Quantum Max Cut on a graph with 13 vertices and 18 edges

On 13 qubits, hᵢⱼ = (1 − SWAPᵢⱼ)/2 projects on a singlet. Bound the top eigenvalue λ of Σ hᵢⱼ over the 18 edges 1–2, 1–12, 2–3, 2–4, 3–4, 4–5, 4–13, 5–6, 6–7, 6–8, 7–8, 8–9, 8–13, 9–10, 10–11, 10–12, 11–12, 12–13.

Bounds are rounded outwards (lower ones down, upper ones up). Percentages come from the printed bounds, and the share of λ that the matching achieves is rounded down.

Any state's score bounds λ from below. A maximum cut, {1,3,5,7,9,11,13} | {2,4,6,8,10,12}, misses 2–4, 6–8, 10–12, and scores 15/2 as a product state. Singlets on the matching 2–3, 4–13, 5–6, 7–8, 9–10, 11–12 leave 1/4 on the other edges, and score 6 + 12/4 = 9.

From above, a star of d edges has Σh ≤ (d+1)/2, so the positive parts of 2⟨h⟩ − 1 form a fractional matching. Its dual, yᵢ + yⱼ ≥ 1 with y = 1 on {2,4,6,8,10,12} (0 elsewhere), gives λ ≤ (18 + 6)/2 = 12.

Squares of Hermitian operators are nonnegative, and expand by h² = h and {hᵢⱼ, hᵢₖ} = (hᵢⱼ + hᵢₖ − hⱼₖ)/2. Images are under the 3 symmetries generated by (1 5 9)(2 6 10)(3 7 11)(4 8 12).
  (3 − 2(h₁,₂ + h₁,₁₂))² = 9 − 6(h₁,₂ + h₁,₁₂) − 2h₂,₁₂, weight 1, 3 images
  (2 − (h₄,₁₃ + h₈,₁₃ + h₁₂,₁₃))² = 4 − 2(h₄,₁₃ + h₈,₁₃ + h₁₂,₁₃) − 0.5(h₄,₈ + h₄,₁₂ + h₈,₁₂), weight 3
  (3 − 2(h₂,₃ + h₂,₄ + h₃,₄))² = 9 − 6(h₂,₃ + h₂,₄ + h₃,₄), weight 1, 3 images
The weighted sum is ≥ 0, with constant 3×9 + 3×4 + 3×9 = 66. Dropping non-edges, each coefficient of −h should reach 6:
  1–2, 5–6, 9–10: 6
  1–12, 4–5, 8–9: 6
  2–3, 6–7, 10–11: 6
  2–4, 6–8, 10–12: 6
  3–4, 7–8, 11–12: 6
  4–13, 8–13, 12–13: 3×2 = 6
So λ ≤ 66/6 = 11.

Diagonalization certifies 10.2588 ≤ λ ≤ 10.2589. Measured from the lower end, the stars are 17% off and these squares 7.2%. At level k of a hierarchy, a semidefinite program finds the best sum of squares of degree-k polynomials in Paulis or swaps:
  Pauli level 1 (26 moments): λ ≤ 13.8788, 35% off
  swap level 1 (741 moments, 0.3 s): λ ≤ 10.5538, 2.9% off
  Pauli level 2 (741 moments, 1 s): λ ≤ 10.3505, 0.89% off
  swap level 1 plus products of two edges (2561 moments, 12 s): λ ≤ 10.2671, 0.081% off

Uncertified ⟨h⟩ at swap level 1 (in brackets, the top eigenstate), for one edge of each symmetry class: 0.77 (0.75) on 1–2, 0.65 (0.64) on 1–12, 0.65 (0.69) on 2–3, 0.25 (0.16) on 2–4, 0.58 (0.57) on 3–4, 0.63 (0.61) on 4–13.

Total spin 13/2 scores 0. For each lower total spin S, the top eigenvalue, and its bound from swap level 1 with ⟨hS²⟩ = S(S+1)⟨h⟩ imposed:
  S = 11/2, irrep [12,1], dimension 13 − 1 = 12: x/2 ≈ 2.866, where x² − 8x + 13 = 0; bound 2.907
  S = 9/2, irrep [11,2], dimension 78 − 13 = 65: 5.253; bound 5.626
  S = 7/2, irrep [10,3], dimension 286 − 78 = 208: 7.659; bound 7.873
  S = 5/2, irrep [9,4], dimension 715 − 286 = 429: 8.778; bound 9.322
  S = 3/2, irrep [8,5], dimension 1287 − 715 = 572: 9.625; bound 10.255
  S = 1/2, irrep [7,6], dimension 1716 − 1287 = 429: 10.259; bound 10.540
Only S = 1/2 has a bound reaching λ.

By the printed squares alone, the matching achieves 9/11 ≥ 81.8% of λ.